Raising a lower bound a few operators at a time: 5 electrons in 4 orbitals of the radical [CH2]C(C)=N with its C2–N bond stretched to 1.70 Å

The radical C₃H₆N (SMILES [CH2]C(C)=N, with its heavy atoms numbered from the left), with its C2–N bond stretched from 1.30 to 1.70 Å. We keep 5 electrons in 4 delocalized ROHF/cc-pVDZ orbitals of the doublet, named by their main parts, and freeze the other 26. Filled in the mean field: 1 = sp(N) + σ(C2–N), 2 = sp(N) − σ(C2–N). Half filled: 3 = p(N). Empty: 4 = σ*(C2–N).

Let a_p and b_p remove an up and a down electron from orbital p, and E_pq = a_p†a_q + b_p†b_q. Then H = Σ h_pq E_pq + ½ Σ (pq|rs) (E_pq E_rs − δ_qr E_ps) is defined by these rounded integrals, with h_pq = h_qp and (pq|rs) = (qp|rs) = (rs|pq). Any others are set to zero. That can drop small repulsion integrals, apart from their mean field, which we add to h. With that and the rounding, this H is only a model of the active space. Energies are in millihartree.
h11 = −3025, h22 = −2589, h33 = −2585, h44 = −2028, h12 = −105, h14 = 364, h24 = −245
(11|11) = 676, (11|22) = 560, (11|33) = 572, (11|44) = 576, (22|22) = 582, (22|33) = 541, (22|44) = 512, (33|33) = 647, (33|44) = 487, (44|44) = 625
(12|12) = 112, (13|13) = 80, (14|14) = 107, (23|23) = 36, (24|24) = 105, (34|34) = 23
(11|12) = 11, (11|14) = −108, (11|24) = 30, (22|12) = 53, (22|14) = −50, (22|24) = 68, (33|12) = 55, (33|14) = −111, (33|24) = 92, (44|12) = −63, (44|14) = −27, (44|24) = −26
(12|14) = −28, (12|24) = 60, (13|23) = 28, (13|34) = −29, (14|24) = −68, (23|34) = 4

E₀ is the lowest energy of this finite-basis H for 5 electrons with total spin 1/2. ⟨H⟩ is linear in the moments γ_pq = ⟨E_pq⟩ and Γ(pq|rs) = ⟨E_pq E_rs⟩ − δ_qr γ_ps, the spin-free one- and two-electron reduced density matrices (RDMs). As H is real, we can take the state to be real, with γ_pq = γ_qp and Γ(pq|rs) = Γ(rs|pq) = Γ(qp|sr). Minimizing ⟨H⟩ over all values of the moments that meet a chosen set of necessary conditions is a semidefinite program, and gives a lower bound (the variational 2-RDM method, or bootstrap).

Our operators are the excitations E_pq, the triplet excitations M_pq = √6 b_p†a_q, the singlet pairs S_pq = b_q a_p + b_p a_q, the triplet pairs T_pq = √6 a_q a_p, the hole pairs S† and T†, and c_p = √2 a_p and c†. The square roots only clear fractions. Averaging a state over all directions of its spin leaves γ and Γ unchanged, so we always do so, for trial states too. Then γ and Γ determine the averages of our operators' products. Normal ordering gives
⟨E_pq†E_rs⟩ = δ_pr γ_qs + Γ(qp|rs)
⟨M_pq†M_rs⟩ = 3δ_pr γ_qs − Γ(qp|rs) − 2Γ(qs|rp)
⟨S_pq†S_rs⟩ = Γ(pr|qs) + Γ(ps|qr)
⟨T_pq†T_rs⟩ = Γ(pr|qs) − Γ(ps|qr)
For holes, add 2δ_pq w_rs + 2δ_rs w_pq − δ_ps w_rq − δ_rq w_ps to each Γ(pq|rs), where w = δ − γ.

The N-representability conditions that we impose are:
- Sum rules, two for the number of electrons and one for the total spin: R = Σ γ_pp − 5, R_pq = Σ_r Γ(pq|rr) − 4γ_pq and V = Σ Γ(pq|qp) + 4 are zero.
- Box bounds: 0 ≤ γ_pp ≤ 2, 0 ≤ Γ(pp|qq) ≤ 4, and any other γ is within ±1 and Γ within ±2.
- ⟨A†A⟩ ≥ 0 for each single operator A above.
- The square O†O has ⟨O†O⟩ ≥ 0 for every real combination O of the operators in a chosen basis, so that their moment matrix ⟨A†B⟩ is positive semidefinite. It has a block for each type of operator, and the constant 1 counts as type E. Complete blocks give the P (S, T), Q (S†, T†) and G (E, M) conditions.

This H is small enough to diagonalize, so we do that first. To make a trial state, we take the main kets of the exact lowest state, and optimize and round their amplitudes. This trial state, which we don't normalize, gives an upper bound. In its kets, pq creates the singlet pair a_p†b_q† + a_q†b_p†, pp creates a_p†b_p†, and a lone p creates a_p†.
ψ = 200|11 22 3⟩ − 19|11 44 3⟩ − 13|22 44 3⟩ − 11|12 44 3⟩ − 8|22 34 1⟩ + 4|11 34 2⟩ − 4|14 22 3⟩
Its energy is U ≈ −8455.475, and its correlation energy, counted from its first ket, is 26. The orbitals hold 1.98, 1.98, 1.00 and 0.04 electrons. By the gap we mean U minus the lower bound, and by a gain or loss a rise or fall of the lower bound. We also solve with complete blocks beforehand, and use that bound and E₀ to judge our progress and decide when to stop.

We start with the operators that come nearest to annihilating ψ, those whose ⟨A†A⟩ in ψ is under 0.7 times its average over all states with this number and spin:
Block E: E12, E13, E14, E21, E23, E24, E33, E34, E44
Block M: all but M31, M32, M33, M41, M42 and M43
Block S: S14, S24, S33, S34, S44
Block S†: all but S34† and S44†
Block T: T14, T24, T34
Block T†: all but T34†
Block c: c4
Block c†: c1†, c2†
The bound is then −9257.

At each step we look for single operators or small groups that would rule out the current minimizer, and shortlist them, mainly by cheap estimates that use ψ. We try each candidate by solving again, and keep the one that raises the bound most per operator. Those that we show or work through are picked afterwards: the winner, and a sample that favours large gains and violations. Choices are made before rounding, and ties or very near ties are broken arbitrarily. Gains, losses and computed bounds follow from the rounded gaps, so a very small gain or loss shows as zero. Moments, matrix entries, weights and other diagnostics are each rounded from unrounded values, so they can disagree in the last digits, or show as zero when small. Numbers are computed in floating point unless they are called proved. Proved bounds are rounded outwards, and the windows between them come from the printed numbers, as do percentages. By the minimizer we mean the optimal moments, taken near their analytic centre if they aren't unique.

The dual solution is a certificate: it writes ⟨H⟩ as the bound plus nonnegative terms, such as weighted squares. A term's slack is its value in ψ, so the slacks add up to the gap and show where the bound, or ψ, falls short. In a tight certificate, an operator's square can therefore have a large weight only if the operator nearly annihilates ψ. A certificate's split into squares isn't unique, so squares that we quote in different places can come from different splits.

Step 1. The gap is 802. We try 30 candidates, and show 13.
Terms with most slack, taking at most one from each block: 136(2 − Γ(14|24)) has 257; 107(2 + Γ(14|14)) has 200; 105(2 + Γ(24|24)) has 190.
(a) The minimizer has Γ(14|24) = 2 (0.11 in ψ; coefficient −136 in ⟨H⟩, counting every term with this moment) and Γ(14|14) = −2 (−0.13 in ψ; coefficient 107 in ⟨H⟩). For A = S11†, B = S12† and C = S44†,
⟨A†A⟩ = 4 − 4γ11 + 2Γ(11|11) = 0
⟨A†B⟩ = −2γ12 + 2Γ(11|12) = 0.00, ⟨B†B⟩ = 2 − γ11 − γ22 + Γ(11|22) + Γ(12|21) = 0.00
⟨A†C⟩ = 2Γ(14|14) = −4, ⟨B†C⟩ = 2Γ(14|24) = 4, ⟨C†C⟩ = 4 − 4γ44 + 2Γ(44|44) = 4.00
So O = A − B + C has ⟨O†O⟩ = −12, against 3.0 in ψ.
Adding S44† would constrain Γ(14|24), Γ(14|14) and Γ(24|24), whose box-bound terms have slack 257 + 200 + 190 = 647. It gains 661.
(b) The minimizer has Γ(14|14) = −2 (−0.13 in ψ; coefficient 107 in ⟨H⟩), γ11 = 2.00, γ44 = 0.00, Γ(11|44) = 0.00 and Γ(14|41) = 0.00. For O = M14 − 0.6 M41,
⟨O†O⟩ = [3γ44 − 2Γ(11|44) − Γ(14|41)] + 0.36[3γ11 − 2Γ(11|44) − Γ(14|41)] + 3.6Γ(14|14) = 0.00 + 2.16 − 7.20 = −5.04, against 1.7 in ψ.
Adding M41 would constrain Γ(14|24) and Γ(14|14), whose box-bound terms have slack 257 + 200 = 457. It gains 460.
(c) The minimizer has Γ(24|24) = −2 (−0.19 in ψ; coefficient 105 in ⟨H⟩), Γ(11|11) = 2.00, Γ(12|12) = 0.00, Γ(22|22) = 2.00 and Γ(44|44) = 0.00. For O = S44 + 0.5 S11 + 0.5 S22,
⟨O†O⟩ = 2Γ(44|44) + 0.5Γ(11|11) + 0.5Γ(22|22) + 2Γ(14|14) + 2Γ(24|24) + Γ(12|12) = 0.00 + 1.00 + 1.00 − 4.00 − 4.00 + 0.00 = −6.00, against 1.4 in ψ.
Adding S11 and S22 would constrain Γ(14|14) and Γ(24|24), whose box-bound terms have slack 200 + 190 = 390. They gain 398, and separately they gain 201 and 197.
Gains from other candidates: E41 → 445; E42 → 446; M32 → 15; M33 → 130; M42 → 459; S12 → 261; S13 → 110; S22 → 197; S34† → 128; T13 and T23 → 103.
We keep S44†, which puts a singlet pair into σ*(C2–N).

In tables, O combines the new operators, and perhaps some already in the basis, so that its square has a negative average at the minimizer.

Step 2. The gap is 141.3. We try 25 candidates, and show 8.
Slack in each block or other part of the certificate, leaving out any that rounds to zero: box bounds 128, single operators 1, E 1, M 2, S 2, S† 5, T† 2.
Terms with most slack: 58(2 − Γ(13|34)) has 112.
The off-diagonal moments that lower the minimizer's energy most, relative to ψ, are Γ(13|34) = 2 (0.06 in ψ; coefficient −58 in ⟨H⟩), γ24 = 0.08 (−0.02 in ψ; coefficient −490 in ⟨H⟩) and Γ(23|34) = −2 (−0.03 in ψ; coefficient 8 in ⟨H⟩).
The minimizer has Γ(23|34) = −2 (−0.03 in ψ; coefficient 8 in ⟨H⟩), Γ(22|33) = 1.96, Γ(23|32) = −0.98, Γ(24|33) = 0.06, Γ(33|44) = 0.08 and Γ(34|43) = −0.04. For O = S34 + 0.8 S23,
⟨O†O⟩ = [Γ(33|44) + Γ(34|43)] + 0.64[Γ(22|33) + Γ(23|32)] + 1.6[Γ(23|34) + Γ(24|33)] = 0.04 + 0.63 − 3.10 = −2.43, against 0.59 in ψ.
Adding S23 would constrain Γ(23|34), whose box-bound term has slack 16. It gains 13.8.
Other candidates:
add | O | ⟨O†O⟩ | in ψ | gain
E31 | E34 − 0.8 E31 | −2.6 | 0.56 | 103.6
E43 | E13 − 0.8 E43 | −2.5 | 0.54 | 120.3
M33 | M14 + 0.7 M33 | −4.2 | 1.3 | 120.2
S13 | S34 − 0.8 S13 | −2.5 | 0.56 | 100.4
S13, S23 | S34 − 0.6 S13 + 0.6 S23 | −4.0 | 0.60 | 115.8
S34† | S23† + 0.8 S34† | −2.6 | 0.60 | 125.3
T13 | T34 − 0.5 T13 | −1.1 | 0.74 | 62.7
We keep S34†, which puts a singlet pair into p(N) and σ*(C2–N).

Step 3. The gap is 15.96. We try 23 candidates, and show 12.
(a) The minimizer has Γ(24|24) = −0.30 (−0.19 in ψ; coefficient 105 in ⟨H⟩) and Γ(22|44) = 0.055 (0.034 in ψ). For A = M24, B = M42, C = M41 and D = M33,
⟨A†A⟩ = 3γ44 − 2Γ(22|44) − Γ(24|42) = 0.101
⟨A†B⟩ = −3Γ(24|24) = 0.91, ⟨B†B⟩ = 3γ22 − 2Γ(22|44) − Γ(24|42) = 5.72
⟨A†C⟩ = −3Γ(14|24) = −0.41, ⟨B†C⟩ = 3γ12 − 2Γ(12|44) − Γ(14|42) = 0.03, ⟨C†C⟩ = 3γ11 − 2Γ(11|44) − Γ(14|41) = 5.81
⟨A†D⟩ = −2Γ(23|34) − Γ(24|33) = 0.07, ⟨B†D⟩ = −2Γ(23|34) − Γ(24|33) = 0.07, ⟨C†D⟩ = −2Γ(13|34) − Γ(14|33) = −0.39, ⟨D†D⟩ = 3γ33 − 3Γ(33|33) = 2.90
So O = A − 0.2B + 0.07C − 0.01D has ⟨O†O⟩ = −0.064, against 0.067 in ψ.
Adding M33, M41 and M42 gains 13.53, and separately they gain 1.09, 0.22 and 2.58.
(b) The minimizer has Γ(24|24) = −0.302 (−0.19 in ψ; coefficient 105 in ⟨H⟩), Γ(22|44) = 0.055 (0.034 in ψ), γ22 = 1.93, γ44 = 0.060 and Γ(24|42) = −0.033. For O = M24 − 0.16 M42,
⟨O†O⟩ = [3γ44 − 2Γ(22|44) − Γ(24|42)] + 0.0256[3γ22 − 2Γ(22|44) − Γ(24|42)] + 0.96Γ(24|24) = 0.103 + 0.146 − 0.290 = −0.041, against 0.044 in ψ.
Adding M42 gains 2.58.
(c) For O = E24 + 0.2 E42,
⟨O†O⟩ = [γ44 + Γ(24|42)] + 0.04[γ22 + Γ(24|42)] + 0.4Γ(24|24) = 0.0270 + 0.0759 − 0.1208 = −0.0179, against 0.028 in ψ.
Adding E42 gains 3.51.
Gains from other candidates: the constant → 0.71; E11 → 0.79; E11, E41 and E42 → 7.41; E22 → 0.65; M43 → 0.65; S12 → 1.17; S13 → 0.01; S22 → 4.03; T34† → 1.35.
We keep M33, M41 and M42. To see why M24 and M42 go together, note that M24|11 44 3⟩ = −M42|11 22 3⟩. These kets have amplitudes −19 and 200 in ψ, so they cancel in M24 − 0.095 M42. Its square averages to 0.019 in ψ, against 0.072 for M24 alone. The new certificate has M42 in the square of M14 − 0.96 M24 − 0.21 M44 + 0.15 M42 + …, with weight 100, and its cross terms with M42 supply 89 of the coefficient 105 of Γ(24|24) in ⟨H⟩.

Step 4. The gap is 2.433. We try 14 candidates, and show 8.
Slack by part: E 0.08, M 0.88, S 0.58, S† 0.36, T† 0.53.
The minimizer has Γ(33|44) = 0.069 (0.041 in ψ). For A = E33, B = E44, C = E12 and D = E11,
⟨A†A⟩ = γ33 + Γ(33|33) = 1.019
⟨A†B⟩ = Γ(33|44) = 0.0689, ⟨B†B⟩ = γ44 + Γ(44|44) = 0.074
⟨A†C⟩ = Γ(12|33) = 0.0245, ⟨B†C⟩ = Γ(12|44) = 0.037, ⟨C†C⟩ = γ22 + Γ(12|21) = 0.025
⟨A†D⟩ = Γ(11|33) = 1.992, ⟨B†D⟩ = Γ(11|44) = 0.063, ⟨C†D⟩ = γ12 + Γ(11|12) = 0.034, ⟨D†D⟩ = γ11 + Γ(11|11) = 3.951
So O = A − 0.8B + 0.6C − 0.5D has ⟨O†O⟩ = −0.015, against 0.010 in ψ.
Adding E11 gains 0.407.
Other candidates:
add | O | ⟨O†O⟩ | in ψ | gain
E11, E41, E42 | E24 + 0.1 E42 − 0.05 E41 − 0.02 E11 | −0.012 | 0.0036 | 0.938
E22 | E24 + 0.7 E14 + 0.4 E33 − 0.3 E44 − 0.2 E22 | −0.0024 | 0.010 | 0.063
E42 | E24 + 0.1 E42 | −0.0065 | 0.0064 | 0.570
S11, S12, S22 | S44 + 0.1 S11 − 0.1 S12 + 0.1 S22 | −0.038 | 0.0056 | 0.916
S11, S22 | S44 + 0.1 S11 + 0.1 S22 | −0.017 | 0.030 | 0.679
S22 | S44 − 0.6 S24 + 0.1 S22 | −0.013 | 0.047 | 0.491
T34† | T13† + T23† − 0.04 T34† | −0.0056 | 0.010 | 0.160
We keep E42, which moves an electron from sp(N) − σ(C2–N) to σ*(C2–N). Note that E24|11 44 3⟩ = E42|11 22 3⟩. These kets have amplitudes −19 and 200 in ψ, so they cancel in E24 + 0.095 E42. Its square averages to 0.0063 in ψ, against 0.024 for E24 alone. The new certificate has E42 in the square of E24 + 0.41 E12 + 0.35 E14 + 0.09 E42 + …, with weight 69.

Step 5. The gap is 1.863. We try 13 candidates, and show 10.
add | O | ⟨O†O⟩ | in ψ | gain
1 | E24 + 0.7 E33 + 0.4 E12 − 0.3 E44 + 0.1 E42 − 0.7 | −0.0047 | 0.0085 | 0.115
E11 | E24 + 0.9 E33 + 0.7 E12 − 0.7 E44 − 0.47 E11 + 0.1 E42 | −0.014 | 0.015 | 0.172
E11, E41 | E24 + 0.5 E33 − 0.27 E11 − 0.2 E44 + 0.1 E42 − 0.05 E41 | −0.0072 | 0.0055 | 0.368
E22 | E24 + 0.47 E33 − 0.4 E44 + 0.3 E21 − 0.24 E22 + 0.1 E42 | −0.0018 | 0.0090 | 0.077
E41 | E24 + 0.1 E42 − 0.05 E41 | −0.0020 | 0.00051 | 0.233
S11 | S24 − 0.8 S14 − 0.4 S33 − 0.4 S44 − 0.02 S11 | −0.0011 | 0.0084 | 0.037
S11, S12, S22 | S44 + 0.5 S33 + 0.1 S11 − 0.1 S12 + 0.1 S22 | −0.033 | 0.0056 | 0.443
S12, S22 | S44 + 0.7 S33 − 0.1 S12 + 0.1 S22 | −0.022 | 0.017 | 0.288
S22 | S33 + S44 − 0.4 S24 + 0.1 S22 | −0.010 | 0.043 | 0.201
T34† | T13† + 0.8 T23† − 0.04 T34† | −0.0036 | 0.0063 | 0.124
We keep E41, which moves an electron from sp(N) + σ(C2–N) to σ*(C2–N).

Step 6. The gap is 1.630. We try 10 candidates, and show 8.
Slack by part: E 0.09, M 0.71, S 0.20, S† 0.26, T† 0.37.
(a) The minimizer has Γ(33|44) = 0.051 (0.041 in ψ). For A = E12, B = E33, C = E44 and D = E11,
⟨A†A⟩ = γ22 + Γ(12|21) = 0.02091
⟨A†B⟩ = Γ(12|33) = 0.01985, ⟨B†B⟩ = γ33 + Γ(33|33) = 1.0184
⟨A†C⟩ = Γ(12|44) = 0.03629, ⟨B†C⟩ = Γ(33|44) = 0.05114, ⟨C†C⟩ = γ44 + Γ(44|44) = 0.0831
⟨A†D⟩ = γ12 + Γ(11|12) = 0.03017, ⟨B†D⟩ = Γ(11|33) = 1.9909, ⟨C†D⟩ = Γ(11|44) = 0.0497, ⟨D†D⟩ = γ11 + Γ(11|11) = 3.9524
So O = A + 0.8B − 0.7C − 0.4D has ⟨O†O⟩ = −0.0010, against 0.0035 in ψ.
Adding E11 gains 0.135.
(b) The minimizer has γ33 = 1.006 (1.000 in ψ). For A = T13†, B = T23† and C = T34†,
⟨A†A⟩ = 6 − 3γ11 − 3γ33 + Γ(11|33) − Γ(13|31) = 0.0255
⟨A†B⟩ = −3γ12 + Γ(12|33) − Γ(13|32) = −0.0300, ⟨B†B⟩ = 6 − 3γ22 − 3γ33 + Γ(22|33) − Γ(23|32) = 0.0354
⟨A†C⟩ = 3γ14 + Γ(13|34) − Γ(14|33) = 0.115, ⟨B†C⟩ = 3γ24 + Γ(23|34) − Γ(24|33) = −0.036, ⟨C†C⟩ = 6 − 3γ33 − 3γ44 + Γ(33|44) − Γ(34|43) = 2.92
So O = A + 0.8B − 0.03C has ⟨O†O⟩ = −0.0024, against 0.0045 in ψ.
Adding T34† gains 0.096.
Gains from other candidates: E22 → 0.061; S11 → 0.026; S11, S12 and S22 → 0.298; S11 and S22 → 0.178; S12 and S22 → 0.176; S22 → 0.117.
We keep E11, which counts the electrons in sp(N) + σ(C2–N). The new certificate has E11 in the square of E24 + 0.34 E12 + 0.29 E33 − 0.15 E11 + …, with weight 81.

With 8 operators added, the bound is −8456.970 and the gap is 1.495. We stop here, because little is left to gain in this way.

Gains from completing one block: E → 0.071; M → 0.000; S → 0.225; T → 0.000; T† → 0.069.
Completing every block, which gives all of P, Q and G, would leave a gap of 1.156. Adding the T1 and T2 conditions as well, ⟨O†O + OO†⟩ ≥ 0 for every cubic O, would leave 0.093.

To see which of the first 5 choices still matter, we take each out of the final basis in turn:
operators | gain when added | loss if removed now
S44† | 661 | 2.84
S34† | 125.3 | 1.66
M33, M41, M42 | 13.53 | 7.05
E42 | 0.570 | 0.529
E41 | 0.233 | 0.196

For a proof in whole numbers, we take the conditions that we chose, and leave out operators or split blocks wherever that loses little. We then search for whole numbers near their sum-of-squares certificate for 40⟨H⟩, by lattice reduction and simulated annealing, having found nothing good enough for 20⟨H⟩. Each Gram matrix Z below is given by its lower triangle. It is positive semidefinite, since in Gaussian elimination no pivot is negative, and a zero pivot has only zeros beside it, and so Σ Z_AB ⟨A†B⟩ ≥ 0.

E24: 2917
E12: 985 441
E33: 742 340 276
E44: −710 −310 −246 225
E11: −371 −170 −138 123 69
E42: 309 102 76 −73 −38 33
E41: −161 −55 −42 40 21 −17 9
Pivots: 2917, 108, 13, 2.6, 0, 0.14, 0.08

M14: 6556
M24: −2808 3634
M22: −878 204 626
M44: −591 871 −328 525
M21: 724 −181 −507 289 436
M12: 338 −102 −153 105 160 117
M42: 609 −509 −65 −117 55 28 82
M11: 78 116 −155 121 129 27 −8 81
M41: −590 372 72 82 −60 −29 −67 0 59
M33: 450 −244 −58 −53 48 22 47 3 −43 32
Pivots: 6556, 2431, 496, 49, 9.3, 22, 0.08, 22, 0.03, 0.008

S24: 2269
S14: −1792 1420
S33: −652 516 213
S44: −461 363 147 105
Pivots: 2269, 4.7, 25, 2.5

S14†: 10889
S12†: −626 3288
S33†: −1096 560 2705
S11†: −231 2315 800 2139
S22†: 637 1846 360 1360 1171
S24†: −2610 533 732 510 119 797
S44†: 136 192 83 185 132 14 19
Pivots: 10889, 3252, 2519, 433, 36, 14, 0.05

S13†: 5017
S23†: 3371 2316
S34†: −346 −234 24
Pivots: 5017, 51, 0.09

T13†: 2489
T23†: 2111 1792
Pivots: 2489, 1.6

T14†: 1623
T24†: 388 96
Pivots: 1623, 3.2

Sum rules: −46424 R + 9074 R11 − 7104 R12 − 7290 R14 + 10834 R22 + 5798 R24 + 6582 R33 + 13260 R44 + 342 V
Subtract the averages of all these from 40⟨H⟩. For example, these coefficients of 40⟨H⟩ split as follows:
γ12: −8400 = −374 (E) − 3282 (M) − 18166 (S†) − 14994 (T†) + 28416 (sum rules)
γ24: −19600 = −146 (E) + 2550 (M) + 1188 (S†) − 23192 (sum rules)
Γ(12|21): 4480 = 441 (E) + 67 (M) + 3288 (S†) + 684 (sum rules)
Γ(12|44): −5040 = −620 (E) + 10712 (M) − 3584 (S) − 5220 (S†) + 776 (T†) − 7104 (sum rules)
Γ(13|31): 3200 = −12 (M) + 5017 (S†) − 2489 (T†) + 684 (sum rules)
Γ(13|34): −2320 = −1628 (M) − 692 (S†)
Γ(14|14): 4280 = 3540 (M) + 740 (S†)
Γ(14|24): −5440 = −322 (E) − 5886 (M) + 768 (S†)
Γ(23|32): 1440 = 232 (M) + 2316 (S†) − 1792 (T†) + 684 (sum rules)
Γ(24|24): 4200 = 618 (E) + 3054 (M) + 528 (S†)
Every moment cancels, and the remainder is −338286.
So E₀ ≥ −338286/40. The computed bound was −8456.970, so this shorter proof gives up 0.180.

With the trial state, we have proved −8457.150 ≤ E₀ ≤ −8455.475, a window of 1.675, or 6.4% of ψ's correlation energy. Our earlier diagonalization gave E₀ ≈ −8455.519, so the lower bound is off by 1.631 and the upper by 0.044.